Certified correlations of the spin-(½, 1, ½) Heisenberg three-leg triangular strip

Each cell n ∈ ℤ has spins aₙ, bₙ and cₙ of lengths ½, 1 and ½ (ħ = 1), and

H = Σₙ [−aₙ·aₙ₊₁ − bₙ·bₙ₊₁ − cₙ·cₙ₊₁ + 0.75 (aₙ·bₙ + bₙ·cₙ + bₙ·aₙ₊₁ + cₙ·bₙ₊₁)].

Bound the mean of O = aₙ·bₙ₊₁, averaged over n, in every ground state, and then other correlations.

Bounds, including those on probabilities, are rounded outwards (lower ones down, upper ones up). Widths and probabilities come from the printed bounds.

The spectrum of O runs from −1 to 0.5. A matrix-product state of bond dimension χ = 48 has energy at most U = −3.4059 per cell. A ground state of H is a trial state for H + tΣₙO, so if that operator's energy is at least L(t), then t⟨O⟩ ≥ L(t) − U.

For t = 2, that operator is the sum of the translates of

K = −a₂·a₃ − 0.1 b₁·b₂ − 0.9 b₂·b₃ − c₁·c₂ + 0.9 a₂·b₂ − 0.15 a₃·b₃ + 0.5 b₁·c₁ + 0.25 b₂·c₂ + 0.9 b₁·a₂ − 0.15 b₂·a₃ + 0.4 c₁·b₂ + 0.35 c₂·b₃ + 2 a₂·b₃.

The lowest sectors of K begin at −4.972 for total spin 1, −4.931 for 2 and −4.219 for 3. So ⟨O⟩ ≥ (−4.972 + 3.4059)/2 ≥ −0.784.

For t = −1, take

K = −a₂·a₃ + 0.12 b₁·b₂ − 1.12 b₂·b₃ − c₁·c₂ + 0.7 a₂·b₂ + 0.05 a₃·b₃ + 0.42 b₁·c₁ + 0.33 b₂·c₂ + 0.02 b₁·a₂ + 0.73 b₂·a₃ + 0.64 c₁·b₂ + 0.11 c₂·b₃ − a₂·b₃.

The lowest sectors of K begin at −3.128 for total spin 0, −3.170 for 1 and −3.174 for 2. So ⟨O⟩ ≤ (−3.174 + 3.4059)/(−1) ≤ −0.231.

Averaged over translations, any state's density matrix on the consecutive sites a₁, b₁, c₁, a₂, b₂, c₂, a₃, b₃, c₃ (written a₁…c₃) has equal marginals on its first and last six spins. Minimizing the energy over all such matrices, at round values of t picked with hindsight from the optimization below, gives:

t | L(t) | ⟨O⟩
−2 | −3.198 | ≤ −0.103
−1 | −3.101 | ≤ −0.304
−0.5 | −3.300 | ≤ −0.211
1 | −4.202 | ≥ −0.797
2 | −4.937 | ≥ −0.766
5 | −7.486 | ≥ −0.817

With t optimized for each side, and shown rounded, the interval closes as follows. Each row rests on separate certificates, which are not printed. Widths are fractions of the operator's spectral range.

best cluster tried of each length, by L(0) | L(0) | best t (lower, upper) | ⟨O⟩ | width | time
a₁…c₂ | −3.75001 | 5.3, −0.903 | −0.943 to −0.192 | 50% | 0.2 s
b₁…b₃ | −3.567 | 1.75, −0.89 | −0.780 to −0.299 | 32% | 0.3 s
a₁…b₃ | −3.567 | 1.86, −0.889 | −0.766 to −0.305 | 31% | 0.4 s
a₁…c₃ | −3.567 | 1.86, −0.8933 | −0.766 to −0.311 | 30% | 1 s

Without any U, a₁…c₃ allows −1 to 0.5; with U = −2.99999 (χ = 1), −0.897 to 0.061; with U = −3.218 (χ = 2), −0.842 to −0.120; with U = −3.364 (χ = 4), −0.786 to −0.265.

The same method bounds other means. The last two columns, from the density matrix that gives L(0) and from the trial state, are uncertified.

operator | spectral range | proved on a₁…c₃ | width | at L(0) | trial state
aₙ·aₙ₊₁ | 1 | 0.162 to 0.25 | 8.8% | 0.244 | 0.232
bₙ·bₙ₊₁ | 3 | 0.834 to 1 | 5.5% | 0.975 | 0.929
aₙ·bₙ | 1.5 | −0.873 to −0.481 | 26% | −0.702 | −0.671
cₙ·aₙ₊₁ | 1 | 0.172 to 0.25 | 7.8% | 0.250 | 0.250
aₙ·bₙ₊₁ | 1.5 | −0.766 to −0.311 | 30% | −0.572 | −0.471
aₙ·cₙ₊₁ | 1 | 0.053 to 0.25 | 20% | 0.244 | 0.200
bₙ·bₙ₊₂ | 3 | 0.613 to 1 | 13% | 0.975 | 0.801
aₙ·bₙ₊₂ | 1.5 | −0.873 to −0.205 | 45% | −0.702 | −0.386

These averages over n have consequences. The spins aₙ and bₙ add up to ½ with mean probability 65.4 to 91.6%.